A particle in a convex octagon

The vertices are A(0, 0), B(2, 0), C(8, 1), D(10, 5), E(9, 6), F(6, 6), G(4, 5) and H(1, 3). Bound the lowest eigenvalue λ of the continuum −∇² with hard walls.

Bounds are rounded outwards (lower ones down, upper ones up), and mean energies are rounded up. Gaps and errors come from the printed bounds.

Each side has a linear function d that vanishes on it, and a point's distance from it is d/|∇d|.

side | function | length | value at (6, 3) | length/distance
AB | d₁ = y | 2 | 3 | 2/3
BC | d₂ = 6y + 2 − x | √37 | 14 | 37/14
CD | d₃ = y + 15 − 2x | 2√5 | 6 | 5/3
DE | d₄ = 15 − x − y | √2 | 6 | 1/3
EF | d₅ = 6 − y | 3 | 3 | 1
FG | d₆ = x + 6 − 2y | √5 | 6 | 5/6
GH | d₇ = 2x + 7 − 3y | √13 | 10 | 13/10
HA | d₈ = 3x − y | √10 | 15 | 2/3

The area is S = 39, the perimeter P = 25.973, and the last column adds up to Q = 9.1095. As 3d₂ + 4d₃ + 11d₆ = 132, the inradius is R ≤ 132/(3√37 + 4√5 + 11√5) ≤ 2.549. With j = 2.4048255… the first zero of J₀, the classical inequalities for convex regions give:

name | inequality | bound
Hersch | λ ≥ (π/2R)² | 0.3797
Makai | λ ≥ (πP/4S)² | 0.2735
Faber–Krahn | λ ≥ πj²/S | 0.4658
Pólya–Szegő | λ ≤ j²Q/2S | 0.6755
Pólya | λ ≤ (πP/2S)² | 1.095

Next, |∇ψ|² = (∂yψ)² + (∂xψ)². The longest chords in these directions are (16/3)×(0, 1) (between F and (6, 2/3)) and 8×(1, 0) (between H and (9, 3)). On a chord t×v, the squared derivative along v costs at least π²/t², so λ ≥ π²(9/256 + 1/64) ≥ 0.5011.

Barta's bound is the infimum of −∇²φ/φ for a positive φ. With φ = d₁^0.5 d₂^0.5 d₃^0.7 d₄^0.6 d₅^0.1 d₆^0.8 d₇^0.2 d₈^0.5 that ratio is

0.25/d₁² + 9.25/d₂² + 1.05/d₃² + 0.48/d₄² + 0.09/d₅² + 0.8/d₆² + 2.08/d₇² + 2.5/d₈² − 3/(d₁d₂) − 0.7/(d₁d₃) + 0.6/(d₁d₄) + 0.1/(d₁d₅) + 1.6/(d₁d₆) + 0.6/(d₁d₇) + 0.5/(d₁d₈) − 5.6/(d₂d₃) + 3/(d₂d₄) + 0.6/(d₂d₅) + 10.4/(d₂d₆) + 4/(d₂d₇) + 4.5/(d₂d₈) − 0.84/(d₃d₄) + 0.14/(d₃d₅) + 4.48/(d₃d₆) + 1.96/(d₃d₇) + 4.9/(d₃d₈) − 0.12/(d₄d₅) − 0.96/(d₄d₆) − 0.24/(d₄d₇) + 1.2/(d₄d₈) − 0.32/(d₅d₆) − 0.12/(d₅d₇) − 0.1/(d₅d₈) − 2.56/(d₆d₇) − 4/(d₆d₈) − 1.8/(d₇d₈).

Exact Bernstein coefficients on 19 triangles show it to be at least 0.437. At (5.9, 3.3), where d = (3.3, 15.9, 6.5, 5.8, 2.7, 5.3, 8.9, 14.4), it is 0.4388. This bound is below Faber–Krahn's.

Crouzeix–Raviart elements prove λ₂ ≥ 1.05, so Temple's bound is mean − variance/(1.05 − mean). The trial states are d₁d₂d₃d₄d₅d₆d₇d₈ times a polynomial. The mean energy and variance below belong to the polynomial that is best for Temple, and Rayleigh's upper bound has its own.

degree | terms | mean | variance | Temple | Rayleigh | gap/Rayleigh | time
0 | 1 | 0.7692 | 0.552 | no bound | 0.7692 | – | 10 ms
1 | 3 | 0.7520 | 0.449 | no bound | 0.7331 | – | 10 ms
2 | 6 | 0.6858 | 0.314 | no bound | 0.6548 | – | 10 ms
4 | 15 | 0.6893 | 0.23669 | 0.0331 | 0.6246 | 95% | 20 ms
6 | 28 | 0.6876 | 0.20433 | 0.1237 | 0.6131 | 80% | 40 ms
8 | 45 | 0.6841 | 0.1834 | 0.1828 | 0.6084 | 70% | 70 ms

Lehmann–Goerisch with 1176 quintic finite-element functions gives 0.6039224 ≤ λ ≤ 0.6039232. Measured from the latter, Temple's error at degree 8 is about 94 times Rayleigh's. At G, with 172.9°, ψ grows as r^1.04, but these polynomials as r².